Boundary terms in a cluster bound for the infinite-U Hubbard model on the plaquette ladder at n = 1/4

Spin-½ electrons move on an infinite one-dimensional lattice with sites A, B, C and D in each cell, and the operators c are projected so that no site is doubly occupied. Each cell's bonds, with the far end's cell offset in brackets, are of three types:
  α (in plaquettes): A–B, C–D, with t = 1
  β (in plaquettes): A–C, B–D, with t = 1
  γ (between plaquettes): B–A(1), D–C(1), with t = 0.7
Each site has three bonds.

  H = −Σ_bonds t T_ij,

with T_ij = Σ_σ (c†_iσ c_jσ + h.c.) and n_i = n_i↑ + n_i↓. There are n = 1/4 electrons per site, or 1 per cell, and e is the ground-state energy per site.

Take the cluster A0 B0 C0 D0 A1 B1 C1, with sites numbered 1 to 7 in that order. Sites are named by position, so B1 is site B of cell 1. Which equalities between the means of equivalent operators raise its lower bound on e most, starting from equal weights?

Bounds are rounded outwards (lower ones down, upper ones up). Gaps and percentages come from the printed numbers.

Averaging a ground state over the lattice's symmetries keeps its energy and gives equivalent terms equal means. All sites are equivalent. So if a cluster operator h has the same total coefficient, for each type of term, as one cell of H − μ Σ n_i, then 4e − μ = ⟨h⟩, which is at least the lowest level λ of h over all sectors of particle number and Sᶻ. Each bound has its own best μ, and a cluster's means refer to a mixture of the lowest states of h with the right density. The cluster has the bonds α 12 34 56, β 13 24 57, γ 25 47. Equal weights give
  h = −(2/3)(T_12 + T_13 + T_24 + T_34 + T_56 + T_57) − 0.7(T_25 + T_47) − μ[(4/7)(n_1 + n_2 + n_3 + n_4 + n_5 + n_6 + n_7)],
and e ≥ −0.6265 at μ ≈ −1.94. The largest sector has 210 states. Some of the means that should agree are (uncertified)
  T_12 0.465, T_34 0.486, T_56 0.331;
  T_13 0.425, T_24 0.507, T_57 0.496;
  T_25 0.526, T_47 0.473;
  n_1 0.224, n_2 0.318, n_3 0.231, n_4 0.322, n_5 0.326, n_6 0.089, n_7 0.240.

Upper bounds come from trial states. Uncorrelated sites, filled at random, have energy 0. A Fermi sea with one fixed spin direction on each site (a net spin of 0.12 per site) gives e ≤ −0.5317. Matrix-product states of bond dimension 16, 40 and 100 give e ≤ −0.5613, −0.5624 and −0.5626. A gap is the distance from a lower bound to −0.5626, relative to the energy 0.5626 gained over the uncorrelated sites.

If operators F and G are equivalent in the lattice, a multiple of F − G may be added to h, and the best one forces ⟨F⟩ = ⟨G⟩. For the five types of operator whose means disagree most, among simple ones on up to three orbitals, imposing just the most violated relation gives
  n_5 − n_6, with mean 0.237: e ≥ −0.6089;
  T_14 − T_67, with mean 0.170: e ≥ −0.6208;
  T_34 − T_56, with mean 0.155: e ≥ −0.6236;
  T_35 − T_46, with mean 0.122: e ≥ −0.6233;
  T_15 − T_26, with mean 0.118: e ≥ −0.6238.
Each step below makes such trials and keeps the best, reoptimizing all coefficients. An arrow is a translation, and ~ another symmetry.
step | F | G | their sites | ⟨F⟩, ⟨G⟩ before | both after | lower bound | its rise as a share of the starting gap
1 | n_5 | n_6 | A1 ~ B1 | 0.326, 0.089 | 0.228 | −0.6089 | 28%
2 | n_4 T_26 | n_7 T_15 | D0 B0 B1 ~ C1 A0 A1 | 0.112, 0.053 | 0.079 | −0.6052 | 5.8%
3 | T_24 | T_57 | B0 D0 ~ A1 C1 | 0.499, 0.416 | 0.456 | −0.6036 | 2.5%
4 | n_7 | n_3 | C1 → C0 | 0.276, 0.219 | 0.253 | −0.6028 | 1.3%
5 | n_2 T_34 | n_1 T_34 | B0 C0 D0 ~ A0 C0 D0 | 0.067, 0.037 | 0.055 | −0.6014 | 2.2%
6 | n_4 T_13 | n_6 T_57 | D0 A0 C0 ~ B1 A1 C1 | 0.060, 0.034 | 0.047 | −0.6005 | 1.4%
7 | n_5 T_24 | n_7 T_24 | A1 B0 D0 ~ C1 B0 D0 | 0.082, 0.063 | 0.073 | −0.6000 | 0.8%
8 | n_1 T_24 | n_3 T_24 | A0 B0 D0 ~ C0 B0 D0 | 0.055, 0.043 | 0.048 | −0.5997 | 0.5%
9 | T_37 | T_26 | C0 C1 ~ B0 B1 | 0.404, 0.373 | 0.390 | −0.5992 | 0.8%
10 | T_67 | T_14 | B1 C1 ~ A0 D0 | 0.436, 0.413 | 0.428 | −0.5990 | 0.3%
11 | n_5 T_13 | n_7 T_13 | A1 A0 C0 ~ C1 A0 C0 | 0.105, 0.090 | 0.099 | −0.5987 | 0.5%
12 | n_1 T_57 | n_6 T_24 | A0 A1 C1 ~ B1 B0 D0 | 0.099, 0.091 | 0.095 | −0.5985 | 0.3%
13 | n_5 T_34 | n_7 T_12 | A1 C0 D0 ~ C1 A0 B0 | 0.105, 0.096 | 0.100 | −0.5983 | 0.3%
14 | T_13 | T_57 | A0 C0 → A1 C1 | 0.456, 0.448 | 0.452 | −0.5981 | 0.3%
15 | T_14 | T_23 | A0 D0 ~ B0 C0 | 0.430, 0.418 | 0.425 | −0.5981 | 0%

At step 5 the largest mismatch, 0.031 between T_37 and T_15, would have gained 0.0003, against 0.0014 for the one kept. Steps 2, 5, 6, 7, 8, 9, 10, 11, 12, 13 and 15 bring in operators that h did not contain. Rounded to three decimals, the final certificate, at μ = −1.836, adds to h
  0.639(n_5 − n_6) + 0.856(n_4 T_26 − n_7 T_15) + 0.348(T_24 − T_57) + 0.389(n_7 − n_3) + 0.427(n_2 T_34 − n_1 T_34) + 0.086(n_4 T_13 − n_6 T_57) + 0.412(n_5 T_24 − n_7 T_24) + 0.131(n_1 T_24 − n_3 T_24) + 0.235(T_37 − T_26) + 0.356(T_67 − T_14) + 0.12(n_5 T_13 − n_7 T_13) + 0.329(n_1 T_57 − n_6 T_24) + 0.202(n_5 T_34 − n_7 T_12) + 0.186(T_13 − T_57) + 0.051(T_14 − T_23).
With 0, 1, 2, … electrons the lowest levels are about 0.00, −0.556, −0.556, −0.556, −0.06, 1.60, 3.82, 7.34. The proved minimum gives e ≥ [−0.5564 − 1.836]/4 = −0.5981.

Optimizing the weights of H's terms imposes 11 relations and gives −0.5992. Whole families, with S_i the spin at i and S_ij = ½ c†_i σ c_j + h.c. (σ being the Pauli matrices), add to that:
family | more relations | lower bound | share of that gap closed
+ n_i n_j | 12 | −0.5975 | 4.6%
+ n_k T_ij | 66 | −0.5976 | 4.4%
+ S_k·S_ij | 66 | −0.5977 | 4.1%
+ T_ij | 7 | −0.5978 | 3.8%
+ S_i·S_j | 12 | −0.5978 | 3.8%
+ the families on up to two orbitals together | 31 | −0.5973 | 5.2%
The single families' largest mismatches at the optimized weights are n_2 n_3 0.037 against n_6 n_7 0.027; n_2 T_36 0.085 against n_7 T_36 0.068; S_7·S_36 −0.051 against S_2·S_36 −0.064; T_37 0.397 against T_26 0.369; S_6·S_7 −0.021 against S_2·S_3 −0.028.
The families n_k n_i n_j and n_k S_i·S_j, with 88 relations in all, gain next to nothing alone and have no row. The last row took 0.7 s from a warm start, and the 15 chosen relations reach 97% of its gain over their starting point.

The gap 0.0347 of the best bound splits among the terms of H by the difference of their uncertified means:
term | coefficient per site | mean in the bound | in the best trial state | part of the gap
T_ij on α bonds | −0.5 | 0.454 | 0.436 | 0.009
T_ij on β bonds | −0.5 | 0.454 | 0.459 | −0.003
T_ij on γ bonds | −0.35 | 0.411 | 0.329 | 0.029

Result: −0.5973 ≤ e ≤ −0.5626, a gap of 6.2%. The lower bound comes from adding the families on up to two orbitals together, by a separate certificate that is not shown. The best mean-field energy found, −0.5317, is too high by 0.0309 to 0.0656.